Casimir bounds for a Heisenberg magnet on an infinite decorated chain of three sites per cell

Site i has spin sᵢ and spin vector Sᵢ (ħ = 1). H is the sum of h over all shifts of the site numbers by multiples of 3. Enclose the ground-state energy per cell, e₀, for
  (a) h = 2S₁·S₂ + 5S₁·S₃ + 2S₁·S₅ + S₂·S₄ + S₂·S₅ + 5S₂·S₆, with all spins 1/2
  (b) h = S₁·S₂ + 3S₁·S₃ + 2S₁·S₅ + S₂·S₄ + 2S₂·S₅ + S₂·S₆, with spin 3/2 on site 1; 1 on site 2; 2 on site 3

Bounds are rounded outwards (lower ones down, upper ones up). Percentages come from the rounded numbers as printed.

(a) Giving each term its own lowest eigenvalue, e₀ ≥ −12. Larger blocks can do better, and the addition of angular momenta solves some of them. Translates of a term count as the same term.

If the spins of two groups of sites add up to p ≥ q, the scalar product of their spin vectors is at least −q(p + 1). Allowing stars (a site with some of its neighbours), write h as the sum of the left sides in
  (1/2)S₁·(S₂ + S₃ + S₅) ≥ −(1/2)·(1/2)·(5/2) = −5/8
  (1/2)S₄·(S₂ + S₅ + S₆ + S₈) ≥ −(1/2)·(1/2)·3 = −3/4
  (1/2)S₅·(S₁ + S₄ + S₉) ≥ −5/8
  (1/2)S₅·(S₁ + S₂ + S₄ + S₇ + S₈ + S₉) ≥ −(1/2)·(1/2)·4 = −1
  4S₆·(S₂ + S₄) ≥ −4·(1/2)·2 = −4
The shared terms add up: 1/2 + 1/2 + 1/2 + 1/2 = 2 for S₁·S₂, S₁·S₅; 1/2 + 1/2 + 4 = 5 for S₁·S₃, S₂·S₆; 1/2 + 1/2 = 1 for S₂·S₄; (1/2)·2 = 1 for S₂·S₅. So e₀ ≥ −7.

Over all pairs of a group with total spin S, Σ Sᵢ·Sⱼ = [S(S+1) − Σ sᵢ(sᵢ+1)]/2. Allowing fully connected groups, write h as the sum of the left sides in
  (1/2)S₁·(S₂ + S₃ + S₅) ≥ −5/8
  (1/2)S₅·(S₁ + S₄ + S₉) ≥ −5/8
  (7/2)S₆·(S₂ + S₄) ≥ −(7/2)·(1/2)·2 = −7/2
  S₁·S₂ + S₁·S₅ + S₂·S₅ ≥ (3/4 − 3·(3/4))/2 = −3/4
  S₂·S₄ + S₂·S₆ + S₄·S₆ ≥ −3/4
Here 1/2 + 1/2 + 1 = 2 for S₁·S₂, S₁·S₅; 1/2 + 7/2 + 1 = 5 for S₁·S₃, S₂·S₆. So e₀ ≥ −25/4 = −6.25. Allowing bipartite blocks (two groups with every bond between them) gains nothing.

For an upper bound, take the state, repeated every six sites, with
  S₅ + S₇ (spin 1) and S₈ + S₉ (spin 1) coupled to spin 0, with scalar product −2
  the singlet S₄·S₆ = −3/4
In a group of sites at its largest spin p, Sᵢ acts as sᵢ/p times the group's spin, and an inner bond gives sᵢsⱼ. A bond between separate factors of the state gives ⟨Sᵢᶻ⟩⟨Sⱼᶻ⟩. Two cells give e₀ ≤ [2·(−1/2) + 5·(−1/2) + 5·(−3/4) + 1/4 − 1/2 + 5·(−1/2)]/2 = −5.

Hence −6.25 ≤ e₀ ≤ −5, a gap of 25% of the trial energy's depth below the spectrum's mean (at 0). A ring of 12 sites gives −5.567 (uncertified).

(b) Term by term, e₀ ≥ −61/2.

Allowing stars, write h as the sum of the left sides in
  2S₁·S₃ ≥ −2·(3/2)·3 = −9
  S₁·(S₃ + S₅) ≥ −(3/2)·4 = −6
  S₅·(S₁ + S₂ + S₄ + S₇ + S₈ + S₉) ≥ −1·(19/2) = −19/2
Here 2 + 1 = 3 for S₁·S₃; 1 + 1 = 2 for S₁·S₅; 1·2 = 2 for S₂·S₅. So e₀ ≥ −49/2 = −24.5.

Allowing fully connected groups, write h as the sum of the left sides in
  (3/2)S₁·S₃ ≥ −(3/2)·(3/2)·3 = −27/4
  (1/2)S₁·(S₃ + S₅) ≥ −(1/2)·(3/2)·4 = −3
  (1/2)S₅·(S₁ + S₂ + S₈) ≥ −(1/2)·1·(9/2) = −9/4
  S₁·S₂ + S₁·S₅ + S₂·S₅ ≥ (3/4 − 15/4 − 2·2)/2 = −7/2
  S₂·S₄ + S₂·S₆ + S₄·S₆ ≥ (3/4 − 2 − 15/4 − 6)/2 = −11/2
Here 3/2 + 1/2 + 1 = 3 for S₁·S₃; 1/2 + 1/2 + 1 = 2 for S₁·S₅; (1/2)·2 + 1 = 2 for S₂·S₅. So e₀ ≥ −21. Allowing bipartite blocks gains nothing.

For an upper bound, take the state, repeated every six sites, with
  S₃ and S₁ coupled to spin 1/2 up, with scalar product −9/2 and ⟨S₁ᶻ⟩ = −1/2, ⟨S₃ᶻ⟩ = 1
  S₆ + S₈ (spin 3) and S₄ + S₁₁ (spin 5/2) coupled to spin 1/2 up, with scalar product −10 and ⟨S₄ᶻ⟩ = −1/2, ⟨S₆ᶻ⟩ = 8/9, ⟨S₈ᶻ⟩ = 4/9, ⟨S₁₁ᶻ⟩ = −1/3
The moments follow from a rule: if spins p and q are coupled to total spin S with Sᶻ = S, the first has the mean z component [S(S+1) + p(p+1) − q(q+1)]/(2S + 2). Two cells give e₀ ≤ [(−1/2)·(4/9) + 3·(−9/2) + 2·(−1/2)·(−1/3) + (4/9)·(−1/2) + 2·(−4/3) + (4/9)·(8/9) + (−1/2)·(−1/3) + 3·(−4) + 2·(−2) + (−1/3)·(−1/2) + 2·(−1/3)·(4/9) − 1/3]/2 = −5213/324 ≤ −16.0895.

Hence −21 ≤ e₀ ≤ −16.0895, a gap of 31% of the trial energy's depth below the spectrum's mean (at 0).